Lattice gas on the tetragonal hyperhoneycomb net, with a hard core, V₂ and V₂′

The infinite tetragonal hyperhoneycomb net has sites (0,1,−1), (0,0,0), (0,0,2), (1,0,3), repeated with periods (2,0,0), (0,2,0) and (1,1,6), with metric R² = 3x² + 3y² + z². Each site has an occupation n = 0 or 1, and H = Σ V nᵢnⱼ, counting each pair once, with couplings labelled by symmetry class. No two particles may form a pair of class 1 or 1′.

class | R² | example | pairs per site
1 | 4 | (0,1,−1) to (0,0,0), Δz = ±1 | 1
1′ | 4 | (0,0,0) to (0,0,2), Δz = ±2 | 1/2
2 | 12 | (0,0,0) to (1,0,3), Δz = ±3 | 2
2′ | 12 | (0,0,0) to (0,2,0), ends share 1 class-1 neighbour | 1

Bound the least energy per site E₀ at each density θ from 0 to close packing, for (V₂, V₂′) = (4, 3), (1, 1) and (8, −1).

With spatial averages θ = ⟨n⟩ and P = ⟨nᵢnⱼ⟩, the energy per site is E = 2V₂P₂ + V₂′P₂′. An inequality that holds in every state of a small cluster can be averaged over all the cluster's symmetry images. That makes it a linear constraint on these moments in any configuration, periodic or not. Below, a, b, c, … are the values on a cluster's sites, in order, and brackets give the classes of their pairs. Coexisting domains of two structures attain the chord between their points (θ, E). Kanamori's method proves a chord to be E₀ by writing E minus the chord as a sum of nonnegative terms.

For (4, 3), E = 8P₂ + 3P₂′. A search of periodic cells suggests these structures, with moments (θ, P₂, P₂′):
I: the empty lattice; (0, 0, 0); E = 0
II: particles only where 3x − 3y + 2z ≡ 0, 10 mod 12 (8-site cell, space group C222₁); (1/4, 0, 0); E = 0
III: particles only where z ≡ 0, 5 mod 9 (12-site cell, space group I4₁/amd); (1/3, 0, 1/3); E = 1
IV: particles only where 4x + 2y + 5z ≡ 0, 1, 2, 5, 7, 14, 16, 19 mod 20 (20-site cell, space group I4₁/a); (2/5, 1/5, 1/5); E = 11/5
V: particles only where z ≡ 0 mod 3 (4-site cell, space group I4₁md); (1/2, 1/2, 1/2); E = 11/2

Chord I–II is exact, as E = 8P₂ + 3P₂′ ≥ 0.
On the centred triangle a (0,−1,−1), b (0,1,−1), c (0,0,0), d (0,0,2) [ac, bc, cd excluded; ad, bd in class 2; ab in 2′], the integer N = a+b+c+d has ⟨N⟩ = 4θ and ⟨N²⟩ = 4θ + 4P₂ + 2P₂′, so (N−1)(N−2) ≥ 0 gives L₁ = 1 − 4θ + 2P₂ + P₂′ ≥ 0.
Chord II–III is exact, as E − (12θ − 3) = 3L₁ + 2P₂ ≥ 0.
On the triangle a (0,1,−1), b (0,0,0), c (0,0,2) [ab, bc excluded; ac in 2], (a+b+c−1)(a+b+c−2) ≥ 0 gives L₂ = 1 − 3θ + P₂ ≥ 0.
Chord III–IV is exact, as E − (18θ − 5) = 3L₁ + 2L₂ ≥ 0.
On (0,1,−1), (0,0,0), (0,2,0) [ab, ac excluded; bc in 2′], (a+b+c−1)(a+b+c−2) ≥ 0 gives L₃ = 1 − 3θ + P₂′ ≥ 0.
Chord IV–V is exact, as E − (33θ − 11) = 8L₂ + 3L₃ ≥ 0.
On (0,0,0), (0,2,0) [in class 2′], L₄ = ⟨b(1−a)⟩ = θ − P₂′ ≥ 0.
Also 1/2 − θ = (1/2)L₃ + (1/2)L₄, so V is close-packed.

So at chemical potential μ the ground state has θ = 1/4 for 0 < μ < 12, θ = 1/3 for 12 < μ < 18 and θ = 2/5 for 18 < μ < 33. A linear program at fixed θ also bounds E₀, starting from the range that the one-site moment leaves each term alone (Fréchet's inequalities). The table gives its bound at the θ of II, III, IV and V as larger clusters are admitted, and the worst gap there, relative to |E| = 11/2 of V.

θ | 1/4 | 1/3 | 2/5 | 1/2 | gap
each term alone (Fréchet) | 0 | 0 | 0 | 0 | 100%
plus L on ≤ 3 sites | 0 | 0 | 11/5 | 11/2 | 18%
plus L on ≤ 4 sites | 0 | 1 | 11/5 | 11/2 | 0

For (1, 1), E = 2P₂ + P₂′. The candidates are:
I: θ = 0, E = 0
II: θ = 1/4, E = 0
IV: θ = 2/5, E = 3/5
V: θ = 1/2, E = 3/2

Chord I–II is exact, as E = 2P₂ + P₂′ ≥ 0.
Chord II–IV is exact, as E − (4θ − 1) = L₁ ≥ 0.
Chord IV–V is exact, as E − (9θ − 3) = 2L₂ + L₃ ≥ 0.
So θ = 1/4 for 0 < μ < 4 and θ = 2/5 for 4 < μ < 9. At θ = 1/2 the linear program's bound, with Fréchet's inequalities always kept, drops from 3/2 to 1 without L₂ and 1 without L₃. No other single L matters there.

For (8, −1), E = 16P₂ − P₂′. The candidates are:
I: θ = 0, E = 0
III: θ = 1/3, E = −1/3
V: θ = 1/2, E = 15/2

Chord I–III is exact, as E + θ = L₄ + 16P₂ ≥ 0.
Chord III–V is exact, as E − (47θ − 16) = 16L₂ + L₄ ≥ 0.
So θ = 1/3 for −1 < μ < 47. At θ = 1/2 the linear program's bound drops from 15/2 to 7/2 without L₂. No other single L matters there.

The searches whose results were kept took under 0.01 s, with candidate clusters and inequalities already listed.